The second G level of three bosons on a centre of charge 10, by projecting the repulsion

Three identical spinless bosons of unit mass and charge −1 move around a fixed charge Z = 10. In the continuum and in atomic units, H = Σᵢ(pᵢ²/2 − 10/rᵢ) + Σᵢ<ⱼ 1/rᵢⱼ. The sector G has L = 4 and even parity, with multiplets at E₁ ≤ E₂ ≤ …. Enclose E₂.

Bounds and ranges are rounded outwards (lower ends down, upper ends up), with levels without repulsion and the blocks' levels rounded down. The shares kept and each step's gap come from the printed numbers.

Without repulsion the orbitals lie at −50/n², and G begins with 1s²5g at −102; 1s²6g at −101.389; 1s²7g at −101.021. So E₂ ≥ −101.389. As Z → ∞ the second level becomes 1s²6g. The hydrogenic Slater integrals of 1s²6g, in units of Z, are F⁰ = 5/8 for 1s²; F⁰ = 0.02778, G⁴ = 1.071×10⁻⁷ for 1s6g.

For a projector P on pair functions, Cauchy–Schwarz gives 1/r₁₂ ≥ P(P r₁₂ P)⁻¹P (Bazley). With a single function this replaces ⟨1/r₁₂⟩ by 1/⟨r₁₂⟩. At Z = 10 the three pairs of 1s²6g G are:
pair | number | ⟨1/r₁₂⟩ | ⟨r₁₂⟩ | share kept
1s² S | 1 | F⁰ = 6.250 | 0.2188 | 73%
1s6g G | 2 | F⁰ + G⁴/9 = 0.2778 | 4.403 | 82%
Summed over pairs, that keeps 5.02 of a repulsion of 6.81.

Let P cover all pairs from 1s, 5g–6g, so that a boson outside this set feels no repulsion. Lower all omitted orbitals of each l to the first of them, written for instance ≥7g (Fox). This comparison Hamiltonian splits into blocks. The inner block, with all three in the set, has 19 states, starting at −96.713 and −96.296. The others have infinitely degenerate levels. Here are the lowest few, one for each symmetry of the core, which is named by its largest component:
1s² S + ≥7g: −95.429 − 50/49 ≥ −96.450
1s + ≥2p, ≥4f: −50.000 − 50/4 − 50/16 ≥ −65.625
The first undercuts −96.296, so E₂ ≥ −96.450.

Next we add hydrogenic shells or compact orbitals r^(l+j) exp(−20r), j = 0, 1, …, whose one-boson levels are also replaced by lower bounds. Compact (1,1) means one s and one p in all. At each step E₂ lies above the lesser of the two block columns, and below full CI in the same orbitals, all verified in interval arithmetic. Gaps are relative to 6.597, the best CI energy's rise above −101.389, and times leave out the integrals and the other moves.
step | added | states | inner block's second level | lowest other block | CI | gap | seconds | other moves tried, and their gaps
1 | 1s, 5g–6g | 19 | −96.296 | S + ≥7g at −96.450 | −94.507 | 29% | 0.08 | –
2 | compact (1,1) | 30 | −95.251 | S + ≥7g at −95.405 | −94.572 | 13% | 0.02 | 7g: 26%
3 | compact (2,2,1) | 79 | −94.989 | S + ≥7g at −95.143 | −94.638 | 7.7% | 0.04 | 7g: 8.7%
4 | 7g | 151 | −95.014 | S + ≥8g at −94.904 | −94.766 | 3.8% | 0.05 | compact (3,3,2,1): 6.2%
5 | compact (3,3,2,1) | 358 | −94.940 | S + ≥8g at −94.830 | −94.785 | 2.3% | 0.2 | 8g: 3.7%
6 | compact (5,4,3,2) | 792 | −94.908 | S + ≥8g at −94.797 | −94.790 | 1.8% | 0.1 | 8g: 2.3%
7 | compact (7,6,5,4,3) | 4085 | −94.874 | S + ≥8g at −94.764 | −94.791 | 1.3% | 0.4 | 8g: 1.8%
8 | 8g | 4831 | −94.874 | S + ≥9g at −94.600 | −94.792 | 1.2% | 0.4 | –
Step 4 moves the limiting block's ≥7g to ≥8g, worth 50(1/49 − 1/64) = 0.239, and the bound, now set by the inner block, gains 0.129. Thus −94.874 ≤ E₂ ≤ −94.792, from step 8.

These diagnostics are uncertified, and use unrounded values. The last CI state's repulsion of 6.38 comes mainly from the pair symmetries below. The fourth column is the share that the projection misses in each step's own CI state. The last is how far the second inner level, whichever state that then is, falls if this symmetry's repulsion is dropped.
symmetry | pairs | repulsion | missed at steps 1–8 | fall
S | 1.00 | 5.94 | 27%, 6.5%, 3.2%, 3.2%, 2.3%, 1.8%, 1.3%, 1.3% | 6.02
G | 2.00 | 0.440 | 15%, 15%, 15%, 1.2%, 1.2%, 1.2%, 1.2%, 0.98% | 0.497
In all 0.079 is missed, 95% of it in S pairs, against a last gap of 0.082. Traces aside, the CI state (in brackets, the inner block's) has 2.000 (2.000) s and 1.000 (1.000) g bosons, and in unscreened orbitals it includes 63% (67%) 1s²6g, 29% (24%) 1s²7g and 7.6% (7.6%) 1s²5g.

The G continuum starts at the lowest S level of two bosons, which a separate calculation puts in [−93.907, −93.906]. So E₂ is bound by 0.885 to 0.968. Step 8's other eigenvalues put E₁ in [−95.265, −95.184]. With the inner block's next level in place of its second, the lower bound on E₃ first clears −94.792 at step 7, with −94.764, and reaches −94.637 at step 8, which proves E₃ − E₂ ≥ 0.155.

Beyond first order, Δ = E₂ + (73/72)Z² − 0.68056Z lies in [−0.291, −0.208]. Projection and CI at other charges give:
Z = 6 (1s, 5g–9g + 25 compact): E₂ in [−32.669, −32.627], Δ in [−0.253, −0.210]
Z = 18 (1s, 5g–9g + 25 compact): E₂ in [−316.626, −316.455], Δ in [−0.377, −0.205]